Bounds without integrals for a linear rotor in an axial field

(a) A linear rotor has H = L² + V with V = cos²θ − cos³θ, in units of its rotational constant. E₀ is its lowest energy with L_z = 2. Enclose E₀ between the extremes of local energies.
(b) As in (a), with V = cos²θ − 16 cos³θ.

Bounds are rounded outwards (lower ones down, upper ones up). Gaps and percentages come from the rounded numbers as printed.

(a) Writing ψ = f(θ) sin²θ e^(2iϕ) turns H into −∇² + V on f, where ∇²f = f″ + 5f′ cot θ, with weight sin⁵θ, and V gains the constant 6. With c = cos θ ∈ [−1, 1] and the constant 6 included, V = −c³ + c² + 6.

The positive function φ = exp(−∫W dθ) has the local energy U = Hφ/φ = V + div W − W², where div W = W′ + 5W cot θ. Barta's inequality gives E₀ ≥ inf U. If φ has finite energy, its energy is an average of U, so E₀ ≤ sup U too.

With W = (bc² + ac) sin θ, U = b²c⁶ + 2abc⁵ + (a² − b²)c⁴ + (−2ab + 8b − 1)c³ + (−a² + 7a + 1)c² − 2bc + 6 − a, and inf U is largest near a = −0.0814 and b = 0.0911. For W = (c²/8 − c/12) sin θ,
  div W = c³ − 7c²/12 − c/4 + 1/12 and W² = −c⁶/64 + c⁵/48 + 5c⁴/576 − c³/48 + c²/144
  U = c⁶/64 − c⁵/48 − 5c⁴/576 + c³/48 + 59c²/144 − c/4 + 73/12
  U − 151/25 = (1/64)c⁴(c − 2/3)² + (75/208)(c − 26/75)² + c²(c + 1)(7/192 − c/64) + 95c²/7488 ≥ 0
so E₀ ≥ 151/25 = 6.04.

The same form can make sup U small instead. For W = (c²/8 − 3c/16) sin θ,
  div W = c³ − 21c²/16 − c/4 + 3/16 and W² = −c⁶/64 + 3c⁵/64 − 5c⁴/256 − 3c³/64 + 9c²/256
  U = c⁶/64 − 3c⁵/64 + 5c⁴/256 + 3c³/64 − 89c²/256 − c/4 + 99/16
  156/25 − U = (25/84)(c + 21/50)² + (1/64)c²(c + 1)(1 − c)(c − 3/2)² + 5c²/336 ≥ 0
so E₀ ≤ 156/25 = 6.24. Here φ is smooth and bounded.

So 6.040 ≤ E₀ ≤ 6.240, a gap of 3.3% of the height above the bottom of the well. Numerically (uncertified) E₀ ≈ 6.1383. On the same scale the lower bound misses it by 1.6%, and the upper by 1.7%.

(b) With c = cos θ ∈ [−1, 1] and the constant 6 included, V = −16c³ + c² + 6.

With W = (bc² + a) sin θ, U = b²c⁶ + (2ab − b²)c⁴ + (8b − 16)c³ + (a² − 2ab + 1)c² + (6a − 2b)c + 6 − a², and inf U is largest near a = 0.689 and b = 1.91. For W = (2c² + 2/3) sin θ,
  div W = 16c³ and W² = −4c⁶ + 4c⁴/3 + 20c²/9 + 4/9
  U = 4c⁶ − 4c⁴/3 − 11c²/9 + 50/9
  U − 61/12 = 4c⁶ − 4c⁴/3 − 11c²/9 + 17/36 = (c² − 1/2)²(4c² + 8/9) + (16/9)(c² − 3/8)² ≥ 0
so E₀ ≥ 61/12 > 5.08.

The same form can make sup U small instead. For W = (2c² + 2/3) sin θ,
  div W = 16c³ and W² = −4c⁶ + 4c⁴/3 + 20c²/9 + 4/9
  U = 4c⁶ − 4c⁴/3 − 11c²/9 + 50/9
  7 − U = −4c⁶ + 4c⁴/3 + 11c²/9 + 13/9 = (1 − c²)(4c⁴ + 8c²/3 + 13/9) ≥ 0
so E₀ ≤ 7. Here φ is smooth and bounded.

So 5.08 ≤ E₀ ≤ 7.00, a gap of 9.4% of the height above the bottom of the well (20.4). Numerically (uncertified) E₀ ≈ 5.376. On the same scale the lower bound misses it by 1.5%, and the upper by 8.0%.